Onsager's bound for 90 line charges in a round harmonic trap

90 classical line charges (or point vortices) move in a plane, each of charge q = 1. A pair at distance r has the energy −qq′ ln r, and the trap gives each particle ρ²/2, where ρ is its distance from the centre. Enclose the lowest energy E₀.

Bounds are rounded outwards (lower ones down, upper ones up). Gaps come from the printed bounds.

Onsager's idea is to smear each charge over a disc of radius a. By Newton's theorem that can only lower the repulsions, and it adds the self-energy q²(1/8 − ½ ln a). The result is a charged fluid, whose energy is convex in its density, so it can't lie below the fluid's equilibrium.

The fluid. A layer that encloses the charge y balances at ρ² = y, and adds (y/2)(1 − ln y) per unit charge, whose integral is y²(3/8 − ¼ ln y). Here y runs from 0 to 90, so ρ runs from 0 to 9.4868 and the energy is −6074.615.

Smearing also raises a particle's trap energy by (1/4)qa². The two costs are least at a² = q, when the disc has the fluid's density, and then total q²(3/8 − ½ ln a). So a = 1, and with the unrounded a each particle costs 0.375. Subtracting 33.750 gives E₀ ≥ −6108.365.

The best of 300 numerical descents gives −6108.365 ≤ E₀ ≤ −6108.024. Its particles lie at these ρ:
fluid | crystal | 2a | median distance to the nearest particle
0.00–9.49 | 1 at 0.02, 6 at 1.88–1.90, 12 at 3.35–3.73, 18 at 5.11–5.49, 24 at 6.82–7.20, 29 at 8.60–8.74 | 2.00 | 1.78

Overlapping discs account for 14.7% of the gap (uncertified, from unrounded values): 180 pairs within 2.00, the closest at 1.65. The rest is the smeared crystal's energy above the fluid's. Relative to Σq² = 90, the gap is 0.38%. Other shapes, each at its best size, do no better:
smearing | lower bound | gap
hollow rings | −6112.72 | 5.2%
Gaussian clouds | −6110.11 | 2.3%